A Delsarte–Yudin test of the roots of E₈ as a ground state of 1/r on S⁷

N = 240 classical particles lie on the unit sphere in ℝ⁸, and r is the chord between two. The energy E sums 1/r over all 28680 pairs, and E₀ is its minimum. The candidate is the roots of E₈, normalized.

Bounds are rounded outwards (lower ones down, upper ones up).

The Coxeter number is 30, so there are 8 × 30 roots. Each has its negative, 2 × 30 − 4 = 56 roots at 60°, as many at 120°, and the rest at 90°.

With t = x·y = 1 − r²/2, a pair has f(t) = 1/(2 − 2t)^(1/2). The zonal polynomials of S⁷ are P₁ = t, P₂ = (8t² − 1)/7, P₃ = (10t³ − 3t)/7, P₄ = (40t⁴ − 20t² + 1)/21, P₅ = (56t⁵ − 40t³ + 5t)/21, P₆ = (896t⁶ − 840t⁴ + 180t² − 5)/231, P₇ = (192t⁷ − 224t⁵ + 70t³ − 5t)/33, … Decimals are calculated from unrounded values, and then rounded.
t | partners n | f | P₂ | P₃ | P₄ | P₅
−1 | 1 | 0.5 | 1 | −1 | 1 | −1
−1/2 | 56 | 0.577350269 | 1/7 | 1/28 | −1/14 | 1/28
0 | 126 | 0.707106781 | −1/7 | 0 | 1/21 | 0
1/2 | 56 | 1 | 1/7 | −1/28 | −1/14 | −1/28
So E/N = ½ Σ n f = 88.963535. The candidate's structure factors S_k = 1 + Σ n P_k are S₁ = 0, S₂ = 0, S₃ = 0, S₄ = 0, S₅ = 0, S₆ = 0, S₇ = 0, S₈ = 720/143, so it's a 7-design. Any configuration's S_k are sums of squares, and for h = Σ c_k P_k,
2E/N = 240c₀ − h(1) + Σ n (f − h) + Σ_(k≥1) c_k S_k.
A bound needs h ≤ f and c₁, c₂, … ≥ 0.

Equality needs h to touch f at each of the candidate's values of t, tangentially except at −1. That takes degree 6, which the design's strength covers. The divided differences of f at −1, −1/2, −1/2, 0, 0, 1/2, 1/2 start, order by order, with 0.5, 0.154700538, 0.0754991027, 0.0586267658, 0.0492829635, 0.0794617787, 0.13573286.
Newton's products expand as
t + 1 = 1 + P₁
(t + 1)(t + 1/2) = 5/8 + (3/2) P₁ + (7/8) P₂
(t + 1)(t + 1/2)² = 1/2 + (31/20) P₁ + (7/4) P₂ + (7/10) P₃
(t + 1)(t + 1/2)²t = 31/160 + (17/20) P₁ + (49/32) P₂ + (7/5) P₃ + (21/40) P₄
(t + 1)(t + 1/2)²t² = 17/160 + (1/2) P₁ + (35/32) P₂ + (11/8) P₃ + (21/20) P₄ + (3/8) P₅
(t + 1)(t + 1/2)²t²(t − 1/2) = 3/320 + (3/40) P₁ + (15/64) P₂ + (39/80) P₃ + (399/640) P₄ + (9/16) P₅ + (33/128) P₆
So h = 0.750464744 + 0.450622052 P₁ + 0.362846802 P₂ + 0.2854646 P₃ + 0.193929378 P₄ + 0.106147901 P₅ + 0.034993628 P₆. The slack f − h = (t + 1)(t + 1/2)²t²(t − 1/2)² f⁽⁷⁾(ξ)/5040 is nonnegative, like every derivative of f.

Hence E₀/N ≥ (240c₀ − h(1))/2 ≈ (240 × 0.750464744 − 2.18446911)/2. Both slack sums vanish exactly on the candidate, so it is a ground state, and 88.963534 ≤ E₀/N ≤ 88.963535. Newton's products have no negative coefficient on P₁, P₂, …, so the proof works for every f with nonnegative derivatives: the candidate is universally optimal in Cohn and Kumar's sense.

Lower degrees give 84.3 (degree 1, contacts at −0.004), 86.6 (degree 2, contacts at −1, 0.118), 88.41 (degree 3, contacts at −0.364, 0.333), 88.72 (degree 4, contacts at −1, −0.25, 0.4) and 88.936 (degree 5, contacts at −0.573, −0.052, 0.482).